Landau levels with both Rashba and Dresselhaus coupling

An electron in the continuum plane has H = ½π² + (σ_xπ_y − σ_yπ_x) + 0.3(σ_xπ_x − σ_yπ_y), with π = p + 0.25(−y, x) for a field B = 0.5, Pauli matrices σ and ħ = m = e = 1. With n the Landau index, the parity (−1)ⁿσ_z is conserved. Enclose E, the lowest Landau level of parity +1.

Bounds, including intermediate ones, are rounded outwards (lower ones down, upper ones up). Relative gaps and percentages come from the printed numbers.

The state (n, σ_z) has energy ½(n + ½). The Rashba term joins (n, ↑) to (n + 1, ↓), with the squared element 2·0.5·1²(n + 1) = (n + 1). The Dresselhaus term joins (n, ↓) to (n + 1, ↑), with 0.09(n + 1). The sector is a chain with energies aᵢ and bonds bᵢ from i to i + 1:
i | n, spin | aᵢ | bᵢ²
0 | 0, ↑ | 0.25 | 1
1 | 1, ↓ | 0.75 | 0.18
2 | 2, ↑ | 1.25 | 3
3 | 3, ↓ | 1.75 | 0.36
4 | 4, ↑ | 2.25 | 5
5 | 5, ↓ | 2.75 | 0.54
6 | 6, ↑ | 3.25 | 7
7 | 7, ↓ | 3.75 | 0.72
8 | 8, ↑ | 4.25 | 9
9 | 9, ↓ | 4.75 | 0.9
10 | 10, ↑ | 5.25 | 11
11 | 11, ↓ | 5.75 | 1.08

Completing the square on the lowering operator leaves 0.25 − 2 = −1.75 for ↑ and 0.25 − 0.18 = 0.07 for ↓, so H ≥ −1.75.

Cutting the chain gives upper bounds. For lower bounds, Cauchy–Schwarz trades each bond b of the tail for shifts −w and −b²/w of its two sites. If the tail then stays above ε, there are at most as many levels below ε as negative pivots dᵢ = aᵢ − ε − bᵢ²/dᵢ₊₁.

Keep 5 sites, with w alternating between 2 and 0.28 from b₄ on. Site 5 becomes 2.75 − 0.28 − 5/2 ≥ −0.030, and site 6 becomes 3.25 − 2 − 0.54/0.28 ≥ −0.679. Every two sites these rise by 0 and 0.36. At ε = −0.690:
  d₄ = 2.94 − 2 ≈ 0.940
  d₃ = 2.44 − 0.36/0.940 ≈ 2.057
  d₂ = 1.94 − 3/2.057 ≈ 0.4816
  d₁ = 1.44 − 0.18/0.4816 ≈ 1.0662
  d₀ = 0.94 − 1/1.0662 ≈ 0.0021
With no negative pivots, E ≥ −0.690. The plain cut at ε = −0.656 has
  d₄ = 2.906
  d₃ = 2.406 − 0.36/2.906 ≈ 2.28212
  d₂ = 1.906 − 3/2.28212 ≈ 0.59143
  d₁ = 1.406 − 0.18/0.59143 ≈ 1.10165
  d₀ = 0.906 − 1/1.10165 ≈ −0.0017
With one negative pivot, E ≤ −0.656.

Keep 10 sites, with w alternating between 0.23 and 2 from b₉ on. Site 10 becomes 5.25 − 2 − 0.9/0.23 ≥ −0.6630435, and site 11 becomes 5.75 − 0.23 − 11/2 ≥ 0.0200000. Every two sites these rise by 0.22 and 0. At ε = −0.6726214:
  d₉ = 5.4226214 − 0.23 ≈ 5.1926214
  d₈ = 4.9226214 − 9/5.1926214 ≈ 3.1893927845
  d₇ = 4.4226214 − 0.72/3.1893927845 ≈ 4.1968730997
  d₆ = 3.9226214 − 7/4.1968730997 ≈ 2.254712975
  d₅ = 3.4226214 − 0.54/2.254712975 ≈ 3.183123067
  d₄ = 2.9226214 − 5/3.183123067 ≈ 1.351837018
  d₃ = 2.4226214 − 0.36/1.351837018 ≈ 2.156317108
  d₂ = 1.9226214 − 3/2.156317108 ≈ 0.531360352
  d₁ = 1.4226214 − 0.18/0.531360352 ≈ 1.083868237
  d₀ = 0.9226214 − 1/1.083868237 ≈ 0.000000028
With no negative pivots, E ≥ −0.6726214. The plain cut at ε = −0.6726188 has
  d₉ = 5.4226188
  d₈ = 4.9226188 − 9/5.4226188 ≈ 3.2629041
  d₇ = 4.4226188 − 0.72/3.2629041 ≈ 4.20195648
  d₆ = 3.9226188 − 7/4.20195648 ≈ 2.25672815
  d₅ = 3.4226188 − 0.54/2.25672815 ≈ 3.18333433
  d₄ = 2.9226188 − 5/3.18333433 ≈ 1.35193866
  d₃ = 2.4226188 − 0.36/1.35193866 ≈ 2.15633453
  d₂ = 1.9226188 − 3/2.15633453 ≈ 0.531368992
  d₁ = 1.4226188 − 0.18/0.531368992 ≈ 1.083871145
  d₀ = 0.9226188 − 1/1.083871145 ≈ −0.000000097
With one negative pivot, E ≤ −0.6726188.

In exact arithmetic, with gaps relative to the cyclotron energy 0.5:
sites | first w | lower | upper | relative gap | seconds
1 | 2 | −1.8 | 0.3 | 4.2 | 0.03
2 | 0.88 | −0.96 | −0.53 | 0.86 | 0.03
3 | 2 | −0.96 | −0.56 | 0.80 | 0.03
4 | 0.39 | −0.691 | −0.645 | 0.092 | 0.03
5 | 2 | −0.690 | −0.656 | 0.068 | 0.04
6 | 0.29 | −0.6733 | −0.6701 | 0.0064 | 0.04
8 | 0.25 | −0.67264 | −0.67251 | 2.6e-4 | 0.04
10 | 0.23 | −0.6726214 | −0.6726188 | 5.2e-6 | 0.04
12 | 0.22 | −0.672621236 | −0.672621198 | 7.6e-8 | 0.04

The eigenstate's weights on sites 0 to 9 are about 0.3506, 0.2984, 0.1903, 0.1227, 0.0242, 0.0119, 0.0013, 5.0e-4, 3.6e-5 and 1.2e-5 (uncertified). They give ⟨σ_z⟩ ≈ 0.133. Second-order perturbation theory from site 0 gives 0.25 − 1/0.5 ≈ −1.750, which is below the best lower bound by 215% of 0.5.

The first three levels of each parity:
parity | level | lower | upper
+1 | 1 | −0.67263 | −0.67262
+1 | 2 | −0.32949 | −0.32948
+1 | 3 | 0.14268 | 0.14269
−1 | 1 | −0.63055 | −0.63054
−1 | 2 | −0.15081 | −0.15080
−1 | 3 | 0.29272 | 0.29273
The ground level has parity +1, and the first gap lies between 0.04207 and 0.04209.